A two-electron GaAs quantum dot in a magnetic field

Two electrons move in a continuous plane with ħω₀ = 5 meV of parabolic confinement and a perpendicular field of 9 T. GaAs is modelled by one band with m* = 0.067, dielectric constant 12.4 and |g*| = 0.44, taking 1 hartree = 27211.4 meV and μ_B = 0.057884 meV/T as exact. Is the ground state a singlet or a triplet?

Bounds on ε, on energies and on the fields at which levels change order are rounded outwards (lower ones down, upper ones up). Percentages come from the printed bounds.

In meV, ½ħω_c = 0.057884 × 9/0.067 = 7.77546, ħω = √(5² + 7.77546²) = 9.24434, and the effective hartree is 27211.4 × 0.067/12.4² = 11.8572. So the relative motion is p² + r²/4 + λ/r with λ = √(11.8572/9.24434) = 1.13254. If λ/r raises its lowest level of angular momentum m by ε, the energy is 9.24434(2 + m + ε) − 7.77546m, less 0.44 × 0.057884 × 9 = 0.22922 for the triplets of odd m. Only m ≥ 0 can win.

In the free state, Bazley gives ε ≥ min(λ/⟨r⟩, 2), and first order ε ≤ λ⟨r⟩/(2m + 1). The tangent 1/r ≥ 3/2a − r²/2a³ leaves an oscillator.
m | ⟨r⟩ | Bazley | a | tangent | first order
0 | √(π/2) | 0.903 | 1.7 | 0.9993 + 1(√0.5390 − 1), so 0.733 | 1.420
1 | (3/2)√(π/2) | 0.602 | 2.1 | 0.8090 + 2(√0.7554 − 1), so 0.547 | 0.710
2 | (15/8)√(π/2) | 0.481 | 2.5 | 0.6795 + 3(√0.8550 − 1), so 0.453 | 0.533

Now let f be that state times n powers of r. Rayleigh–Ritz gives upper bounds, and the inner projection λ/r ≥ λ|g⟩⟨g|r|g⟩⁻¹⟨g|, on the functions g = (free Hamiltonian − energy)f, gives lower ones.
m | at λ = 0 | simple bounds | n = 8
0 | 18.489 | [26.836, 31.616] | [28.71581, 28.71582]
1 | 19.728 | [25.293, 26.292] | [25.93536, 25.93537]
2 | 21.426 | [25.872, 26.354] | [26.22085, 26.22086]
The tangent at a = 2.9 puts m = 3 above 26.322 even with the Zeeman term, and rises by about 1.0 for each further m. So the ground state is the m = 1 triplet, with the m = 2 singlet 0.28548 to 0.28550 meV higher. Of the listed m, the simple bounds would leave m = 1 and 2 open.

The first five m have these energies at other fields, where a higher m may lie lower.
B (T) | ħω | λ | m = 0 | m = 1 | m = 2 | m = 3 | m = 4
0 | √(25 + 0²) = 5.000 | 1.540 | [17.049, 17.050] | [19.482, 19.483] | [23.494, 23.495] | [27.952, 27.953] | [32.600, 32.601]
2.25 | √(25 + 1.944²) = 5.365 | 1.487 | [18.089, 18.090] | [18.746, 18.747] | [21.194, 21.195] | [23.994, 23.995] | [27.107, 27.108]
4.5 | √(25 + 3.888²) = 6.334 | 1.368 | [20.811, 20.812] | [20.081, 20.082] | [21.506, 21.507] | [23.220, 23.221] | [25.382, 25.383]
13.5 | √(25 + 11.66²) = 12.69 | 0.9666 | [37.721, 37.722] | [33.390, 33.391] | [33.070, 33.071] | [32.855, 32.856] | [33.651, 33.652]
18 | √(25 + 15.551²) = 16.335 | 0.8520 | [46.978, 46.979] | [41.354, 41.355] | [40.651, 40.652] | [39.950, 39.951] | [40.537, 40.538]
27 | √(25 + 23.326²) = 23.856 | 0.7050 | [65.517, 65.518] | [57.727, 57.728] | [56.548, 56.549] | [55.137, 55.138] | [55.557, 55.558]

These selected pairs of levels provably change order:
m | n | between (T) | width/upper end | time
0 and 1 | 2 | 3.229 and 3.291 | 1.9% | 0.34 s
0 and 1 | 3 | 3.2496 and 3.2509 | 0.040% | 0.31 s
0 and 1 | 4 | 3.24986 and 3.24992 | 0.0018% | 0.29 s
0 and 1 | 6 | 3.24987 and 3.24988 | 0.00031% | 0.30 s
1 and 3 | 8 | 11.38689 and 11.38690 | 8.8×10⁻⁵% | 0.26 s
1 and 2 | 8 | 10.83207 and 10.83208 | 9.2×10⁻⁵% | 0.27 s